Electrons at fillings 1/4, 3/8 and 5/7 of the lowest Landau level, with Yukawa repulsion

Spin-polarized electrons on the infinite plane are confined to the lowest Landau level, with ν particles per flux quantum. Lengths are in magnetic lengths ℓ, and energies in e²/ℓ. The pair potential is v(r) = exp(−r)/r, with transform v̂(k) = 2π/√(k² + 1). We bound ε, the least interaction energy per particle less the uniform mean field, in this projected model.

Bounds are rounded outwards: lower ones and their terms down, and upper ones (the trial states' energies) up. Gaps and percentages come from the printed numbers.

The guiding centres Rⱼ have a structure factor s = ⟨|Σⱼ exp(ik·Rⱼ)|²⟩/N ≥ 0, averaged over angles and without the mean density's peak. Write x = k² and [f] = ∫s f exp(−x/2) dx. A particle has on average aₘ = 2ν − 2(−1)ᵐ + [Lₘ] ≥ 0 partners of relative angular momentum m, with Laguerre's Lₘ(x). The statistics make aₘ = 0 for even m. Pairs of holes can't be negative in number either, so aₘ ≥ 8 − 4/ν for odd m. With U = v̂/(4π), ε = ε₀ + [U]/2, where ε₀ = −½∫U exp(−x/2) dx = −0.3278398, rounded down. Since s ≥ 0, any W ≤ U has [W] ≤ [U]. A certificate is a W whose moment the constraints bound from below. Interval arithmetic proves each inequality for all x > 0.

Those are the pair constraints. For three-fermion operators O, ⟨O†O + OO†⟩ ≥ 0 gives matrix conditions on the same unknowns. T2 is for a pair with odd m and a hole with angular momentum j about it, up to some m + j. Its diagonal is aₘ/4 + [ψ] ≥ 1, where ψ = 2(i!/(i + l)!) xˡ Lᵢ⁽ˡ⁾(x)² exp(−x/2), i = min(m, j) and l = |m − j|. T1 is for three particles, up to some total angular momentum, and starts with 3a₁ + a₃ ≥ 16 − 16/(3ν).

ν = 1/4. Use T2 for m = 1 and j = 2, with ψ = x(2 − x)² exp(−x/2).
W = 0.3474L₀ + 0.049575L₁ + 0.0088L₂ + 0.0011L₃ + 0.0055ψ = 0.406875 − 0.070475x + 0.0121x²/2 − 0.0011x³/6 + 0.0055ψ ≤ U

x | 0.5 | 1 | 2 | 4 | 7.1 | 10.9 | 15
U | 0.4082 | 0.3536 | 0.2887 | 0.2236 | 0.1757 | 0.1449 | 0.1250
W | 0.3779 | 0.3456 | 0.2887 | 0.2220 | 0.1750 | 0.1405 | 0.1000

So [W] = 0.61655 − 0.81375ν + 0.0482a₁ + 0.0011a₃ + 0.0055(a₁/4 + [ψ] − 1), and ε ≥ −0.327840 + 0.206556 = −0.121284.

ν = 3/8.
W = 0.3424L₀ + 0.0449L₁ + 0.0096L₂ + 0.002L₃ = 0.3989 − 0.0701x + 0.0156x²/2 − 0.002x³/6 ≤ U

x | 0.5 | 1 | 2 | 2.7 | 4 | 8 | 15
U | 0.4082 | 0.3536 | 0.2887 | 0.2599 | 0.2236 | 0.1667 | 0.1250
W | 0.3658 | 0.3363 | 0.2872 | 0.2599 | 0.2220 | 0.1666 | −0.0226

So [W] ≥ 0.31458 + 0.0389a₁ + 0.002(3a₁ + a₃ − 16/9), and ε ≥ −0.32784 + 0.15729 = −0.17055.

ν = 5/7.
W = 0.355L₀ + 0.0521L₁ + 0.0134L₂ + 0.0037L₃ + 0.0008L₄ + 0.0001L₅ = 0.4251 − 0.0937x + 0.0303x²/2 − 0.0079x³/6 + 0.0013x⁴/24 − 0.0001x⁵/120 ≤ U

x | 0.5 | 1 | 2.2 | 4 | 7.8 | 10 | 15 | 20.1
U | 0.4082 | 0.3536 | 0.2795 | 0.2236 | 0.1685 | 0.1508 | 0.1250 | 0.1089
W | 0.3819 | 0.3453 | 0.2795 | 0.2214 | 0.1676 | 0.1448 | 0.0940 | 0.0777

So [W] ≥ 0.153474 + 0.0521(a₁ − 12/5) + 0.0037(a₃ − 12/5) + 0.0001(a₅ − 12/5), and ε ≥ −0.327840 + 0.076737 = −0.251103.

Upper bounds come from Hartree–Fock states. Uniform occupation gives νε₀, and each density wave adds its direct energy less its exchange. Laughlin's 1/p state has aₘ = 0 for m < p, so its energy is at most the largest that the constraints then allow.

State | ν = 1/4 | ν = 3/8 | ν = 5/7
uniform occupation | −0.08195 | −0.1229 | −0.23417
stripes | −0.10740 (period 4.2) | −0.1494 (period 3.9) | −0.24472 (period 4)
triangular Wigner crystal | −0.11549 | −0.1559 | −0.24799 (of holes)
triangular crystal of 2-particle bubbles | −0.08859 | −0.1413 | −0.23869 (of holes)
Laughlin fluid | −0.10254 (1/3 with quasiholes) | – | –
domains of Laughlin's 1/3 and 2/3 | – | −0.1484 | –

Optimized lower bounds follow, first from the pair constraints up to a given m, and last with one group of them left out.

Constraints | ν = 1/4 | ν = 3/8 | ν = 5/7 | Time
s ≥ 0 alone | −0.32784 | −0.3279 | −0.32784 | –
m ≤ 1 | −0.13201 | −0.1754 | −0.25456 | 0.03 s
m ≤ 3 | −0.12151 | −0.1719 | −0.25123 | 0.04 s
m ≤ 5 | −0.12047 | −0.1712 | −0.25107 | 0.05 s
m ≤ 7 | −0.12047 | −0.1712 | −0.25100 | 0.05 s
m ≤ 11 | −0.12038 | −0.1708 | −0.25097 | 0.06 s
m ≤ 15 | −0.12030 | −0.1708 | −0.25095 | 0.1 s
m ≤ 19 | −0.12028 | −0.1708 | −0.25094 | 0.1 s
pairs and T1 to 15 | −0.12028 | −0.1702 | −0.25094 | 0.2 s
pairs and T2 to 4 | −0.12028 | −0.1708 | −0.25094 | 0.1 s
pairs and T2 to 10 | −0.12001 | −0.1685 | −0.25036 | 0.3 s
pairs and T1 to 15 and T2 to 16 | −0.11943 | −0.1684 | −0.25021 | 0.9 s
m ≤ 19 without the statistics' zeros | −0.12038 | −0.1717 | −0.25102 | –
m ≤ 19 without aₘ ≥ 0 | −0.15602 | −0.1847 | −0.25094 | –
m ≤ 19 without hole pairs | – | – | −0.26239 | –

With gaps relative to the best trial state's gain over uniform occupation:
At ν = 1/4, −0.11943 ≤ ε ≤ −0.11549 (12%); T1 and T2 close 18% of the gap that pairs leave.
At ν = 3/8, −0.1684 ≤ ε ≤ −0.1559 (38%); T1 and T2 close 16% of the gap that pairs leave.
At ν = 5/7, −0.25021 ≤ ε ≤ −0.24799 (16%); T1 and T2 close 25% of the gap that pairs leave.

The first amplitudes at the relaxations' optima are uncertified, and 0 means under 0.0005.

m | 1 | 3 | 5 | 7
pseudopotential Vₘ | 0.0684 | 0.0116 | 0.00350 | 0.00135
ν = 1/4: aₘ with pair constraints | 0 | 0 | 0.60 | 5.27
with T1 and T2 | 0 | 0 | 2.21 | 1.40
in the best trial state | 0.06 | 0.54 | 1.42 | 1.78
ν = 3/8: aₘ with pair constraints | 0 | 1.37 | 4.63 | 0.57
with T1 and T2 | 0 | 2.39 | 2.20 | 1.21
in the best trial state | 0.46 | 1.80 | 2.13 | 1.34
ν = 5/7: aₘ with pair constraints | 2.40 | 2.40 | 3.49 | 3.83
with T1 and T2 | 2.40 | 2.60 | 3.44 | 2.95
in the best trial state | 2.45 | 2.76 | 3.12 | 3.10